A bound from hypervirial identities for a linear-plus-cubic potential in two dimensions

(a) A particle in two dimensions has H = −∇² + V with V = r³ − r/2 (ħ²/2m = 1). E₀ is its lowest energy with angular momentum ℓ = 2. Bound E₀ from below using only the relations between the moments of an eigenstate.
(b) As in (a), with ℓ = 3.

Bounds are rounded outwards (lower ones down, upper ones up). Gaps and percentages come from the rounded numbers as printed.

(a) Writing ψ = r²e^(2iθ)f(r) makes f a radial function in 6 dimensions, with ∇²f = f″ + 5f′/r and weight r⁵.

In an eigenstate the commutator of H with rⁿ⁺¹ d/dr averages to zero. Eliminating f′² by the equation of motion leaves E⟨rⁿ⟩ = ⟨rⁿV + rⁿ⁺¹V′/(2n + 2)⟩ − (n(n − 4)(n + 4)/(4(n + 1)))⟨rⁿ⁻²⟩. A combination of these reads E⟨w⟩ = ⟨wU⟩, and if its weight w(r) is positive then E ≥ inf U.

Here
  n = 1: E⟨r⟩ = ⟨7r⁴/4 − 5r²/8 + 15/(8r)⟩
The weight w = r gives wU = 7r⁴/4 − 5r²/8 + 15/(8r), and
  r²(U − 23/8) = 7r⁵/4 − 5r³/8 − 23r²/8 + 15/8 = (r − 1)²(7r³/4 + 7r²/2 + 37r/8 + 11/32) + (81/32)(r − 7/9)² ≥ 0
so E₀ ≥ 23/8 = 2.875.

Upper bound. The mean energy of any trial state is at least E₀. The state f = e^(−a²r²/2) has ⟨rⁿ⁺²⟩/⟨rⁿ⟩ = (n + 6)/(2a²) and ⟨r⟩ = 15√π/(16a), and kinetic energy 3a². So ⟨H⟩ = 3a² + 105√π/(32a³) − 15√π/(32a), which has a minimum near a = 1.22, and a = 5/4 gives E₀ ≤ 75/16 + 42√π/25 − 3√π/8 < 7.001.

So 2.875 ≤ E₀ ≤ 7.001, a gap of 58% of the height above the bottom of the well (7.10). Numerically (uncertified) E₀ ≈ 6.9666. On the same scale the lower bound misses it by 58%, and the upper by 0.48%.

(b) Writing ψ = r³e^(3iθ)f(r) makes f a radial function in 8 dimensions, with ∇²f = f″ + 7f′/r and weight r⁷.

Eliminating f′² by the equation of motion leaves E⟨rⁿ⟩ = ⟨rⁿV + rⁿ⁺¹V′/(2n + 2)⟩ − (n(n − 6)(n + 6)/(4(n + 1)))⟨rⁿ⁻²⟩.

Here
  n = 0: E = ⟨5r³/2 − 3r/4⟩
  n = 1: E⟨r⟩ = ⟨7r⁴/4 − 5r²/8 + 35/(8r)⟩
The weight w = r + 1/3 gives wU = 7r⁴/4 + 5r³/6 − 5r²/8 − r/4 + 35/(8r), and
  r(3r + 1)(U − 9/2) = 21r⁵/4 + 5r⁴/2 − 15r³/8 − 57r²/4 − 9r/2 + 105/8 = (r − 1)²(21r³/4 + 13r² + 151r/8 + 311/64) + (361/64)(r − 23/19)² ≥ 0
so E₀ ≥ 9/2 = 4.5.

Upper bound. The state f = e^(−a²r²/2) has ⟨rⁿ⁺²⟩/⟨rⁿ⟩ = (n + 8)/(2a²) and ⟨r⟩ = 35√π/(32a), and kinetic energy 4a². So ⟨H⟩ = 4a² + 315√π/(64a³) − 35√π/(64a), which has a minimum near a = 1.25, and a = 5/4 gives E₀ ≤ 25/4 + 63√π/25 − 7√π/16 = 25/4 + 833√π/400 < 9.942.

So 4.500 ≤ E₀ ≤ 9.942, a gap of 54% of the height above the bottom of the well (10.1). Numerically (uncertified) E₀ ≈ 9.9192. On the same scale the lower bound misses it by 54%, and the upper by 0.23%.